Lattice gas on the star lattice, with a hard core, V₄, V₅ and V₆

The infinite star lattice has sites (0,−5), (−5,0), (5,0), (3,1), (1,3), (0,5), repeated with periods (4,4) and (−4,8), with metric R² = x² + xy + y². Each site has an occupation n = 0 or 1, and H = Σ V nᵢnⱼ, counting each pair once, with couplings labelled by symmetry class. No two particles may form a pair of class 1, 2 or 3.

class | R² | example | pairs per site
1 | 3 | (5,0) to (3,1) | 1
2 | 4 | (3,1) to (1,3) | 1/2
3 | 13 | (5,0) to (1,3) | 2
4 | 25 | (5,0) to (0,5) | 1
5 | 27 | (7,0) to (1,3) | 1
6 | 28 | (5,0) to (−1,4) | 1

Bound the least energy per site E₀ at each density θ from 0 to close packing, for (V₄, V₅, V₆) = (5, 3, 1), (3, −1, 1), (10, 7, −6) and (6, −1, −3).

With spatial averages θ = ⟨n⟩ and P = ⟨nᵢnⱼ⟩, the energy per site is E = V₄P₄ + V₅P₅ + V₆P₆. An inequality that holds in every state of a small cluster can be averaged over all the cluster's symmetry images. That makes it a linear constraint on these moments in any configuration, periodic or not. Below, a, b, c, … are the values on a cluster's sites, in order, and brackets give the classes of their pairs. Coexisting domains of two structures attain the chord between their points (θ, E). Kanamori's method proves a chord to be E₀ by writing E minus the chord as a sum of nonnegative terms.

For (5, 3, 1), E = 5P₄ + 3P₅ + P₆. A search of periodic cells suggests these structures, with moments (θ, P₄, P₅, P₆):
I: the empty lattice; (0, 0, 0, 0); E = 0
II: particles only where x + 2y ≡ 4 mod 6 (6-site cell); (1/6, 0, 0, 0); E = 0
III: particles only where 7x + 2y ≡ 1, 17 mod 18 (18-site cell); (2/9, 0, 1/9, 1/6); E = 1/2
IV: particles only where 4x − y ≡ 1, 5, 19, 23, 28, 44 mod 48 (24-site cell); (1/4, 1/6, 1/4, 1/12); E = 5/3

Chord I–II is exact, as E = 5P₄ + 3P₅ + P₆ ≥ 0.
On the 6-site cluster a (4,−3), b (4,−1), c (5,0), d (7,0), e (3,1), f (1,3) [ab, ac, ae, bc, bd, be, bf, cd, ce, cf, de, ef excluded; ad, af, df in class 5], the integer N = a+b+c+d+e+f has ⟨N⟩ = 6θ and ⟨N²⟩ = 6θ + 6P₅, so (N−1)(N−2) ≥ 0 gives L₁ = 1 − 6θ + 3P₅ ≥ 0.
On the 6-site cluster a (4,−1), b (5,0), c (3,1), d (1,3), e (−1,4), f (0,5) [ab, ac, ad, bc, bd, cd, ce, cf, de, df, ef excluded; ae, bf in 4; af, be in 6], N = a+b+c+d+e+f has ⟨N⟩ = 6θ and ⟨N²⟩ = 6θ + 4P₄ + 4P₆, so (N−1)(N−2) ≥ 0 gives L₂ = 1 − 6θ + 2P₄ + 2P₆ ≥ 0.
Chord II–III is exact, as E − (9θ − 3/2) = L₁ + (1/2)L₂ + 4P₄ ≥ 0.
On a (4,−1), b (5,0), c (7,0), d (3,1), e (1,3) [ab, ac, ad, ae, bc, bd, be, cd, de excluded; ce in 5], N = a+b+c+d+e has ⟨N⟩ = 5θ and ⟨N²⟩ = 5θ + 2P₅, so (N−1)(N−2) ≥ 0 gives L₃ = 1 − 5θ + P₅ ≥ 0.
On a (1,−4), b (3,−4), c (−1,−3), d (4,−3), e (−3,−1), f (4,−1), g (5,0), k (−4,1), l (3,1), m (−4,3), o (1,3), p (−3,4), r (−1,4), add these lines, whose means follow the arrows:
  5(b + r) − (a + c + d + e + f + k + l + m + o + p) → 0
  ak + cd + ep + mo − 5(bl + fr) → −6P₄
  −6(bg + gr) → −12P₆
  al + am + bk + cf + cp + de + er + fp + ko + lm − 5(bo + dr) → 0, in a further class 7, with R² = 39
Over 126 allowed states the least sum is −2, so L₄ = 1 − 3P₄ − 6P₆ ≥ 0.
Chord III–IV is exact, as E − (42θ − 53/6) = (9/2)L₂ + 3L₃ + (4/3)L₄ ≥ 0.
On (7,0), (1,3) [in class 5], L₅ = ⟨b(1−a)⟩ = θ − P₅ ≥ 0.
Also 1/4 − θ = (1/4)L₃ + (1/4)L₅, so IV is close-packed.

So at chemical potential μ the ground state has θ = 1/6 for 0 < μ < 9 and θ = 2/9 for 9 < μ < 42. A linear program at fixed θ also bounds E₀, starting from the range that the one-site moment leaves each term alone (Fréchet's inequalities). The table gives its bound at the θ of II, III and IV as larger clusters are admitted, and the worst gap there, relative to |E| = 5/3 of IV.

θ | 1/6 | 2/9 | 1/4 | gap
each term alone (Fréchet) | 0 | 0 | 0 | 100%
plus L on ≤ 5 sites | 0 | 1/3 | 3/4 | 55%
plus L on ≤ 6 sites | 0 | 1/2 | 1 | 40%
plus L on ≤ 13 sites | 0 | 1/2 | 5/3 | 0

For (3, −1, 1), E = 3P₄ − P₅ + P₆. The candidates are:
I: θ = 0, E = 0
V: particles only at (4,−3), (7,0), (1,3), with periods (12,0), (0,12) (18-site cell); (1/6, 0, 1/6, 0); E = −1/6
VI: particles only at (0,−5), (4,−3), (−8,−1), (7,0), (−4,1), (1,3), (9,4), (−1,9), with periods (16,−8), (4,16) (36-site cell); (2/9, 0, 1/6, 1/6); E = 0
IV: θ = 1/4, E = 1/3

Chord I–V is exact, as E + θ = L₅ + 3P₄ + P₆ ≥ 0.
On a (1,−4), b (3,−4), c (−1,−3), d (4,−3), e (−3,−1), f (4,−1), g (−4,1), k (3,1), l (−4,3), m (1,3), o (−3,4), p (−1,4), add:
  ag + bk + cd + eo + fp + lm → 6P₄
  −2(af + be + cl + dm + gp + ko) → −12P₅
Over 98 allowed states the least sum is −2, so L₆ = 1 + 3P₄ − 6P₅ ≥ 0.
Chord V–VI is exact, as E − (3θ − 2/3) = (1/2)L₂ + (1/6)L₆ + (3/2)P₄ ≥ 0.
Chord VI–IV is exact, as E − (12θ − 8/3) = 2L₂ + (1/2)L₄ + (1/6)L₆ ≥ 0.
So θ = 1/6 for −1 < μ < 3 and θ = 2/9 for 3 < μ < 12. At θ = 1/4 the linear program's bound, with Fréchet's inequalities always kept, drops from 1/3 to 1/4 without L₂. No other single L matters there.

For (10, 7, −6), E = 10P₄ + 7P₅ − 6P₆. The candidates are:
I: θ = 0, E = 0
VII: particles only where x − y ≡ 2 mod 8 (12-site cell); (1/6, 0, 0, 1/6); E = −1
III: θ = 2/9, E = −2/9
IV: θ = 1/4, E = 35/12

On (5,0), (−1,4) [in class 6], L₇ = ⟨a(1−b)⟩ = θ − P₆ ≥ 0.
Chord I–VII is exact, as E + 6θ = 6L₇ + 10P₄ + 7P₅ ≥ 0.
Chord VII–III is exact, as E − (14θ − 10/3) = (7/3)L₁ + L₄ + 13P₄ ≥ 0.
Chord III–IV is exact, as E − (113θ − 76/3) = 13L₂ + 7L₃ + (16/3)L₄ ≥ 0.
So θ = 1/6 for −6 < μ < 14 and θ = 2/9 for 14 < μ < 113. At θ = 1/4 the linear program's bound drops from 35/12 to 7/3 without L₃ and 23/12 without L₄. No other single L matters there.

For (6, −1, −3), E = 6P₄ − P₅ − 3P₆. The candidates are:
I: θ = 0, E = 0
VI: θ = 2/9, E = −2/3
IV: θ = 1/4, E = 1/2

On a (4,−1), b (0,5), c (−4,3), d (−5,0), e (1,−4) [cd excluded; ea in 5; ab, bc, de in 6], one of a = b, b = c, c ≠ d, d = e, e = a must fail. Their failure rates obey 3(2θ − 2P₆) + (1 − 2θ) + (2θ − 2P₅) ≥ 1, or L₈ = 3θ − P₅ − 3P₆ ≥ 0.
Chord I–VI is exact, as E + 3θ = L₈ + 6P₄ ≥ 0.
Chord VI–IV is exact, as E − (42θ − 10) = 7L₂ + (17/6)L₄ + (1/6)L₆ ≥ 0.
So θ = 2/9 for −3 < μ < 42.

The searches whose results were kept took 0.2 s, with candidate clusters and inequalities already listed.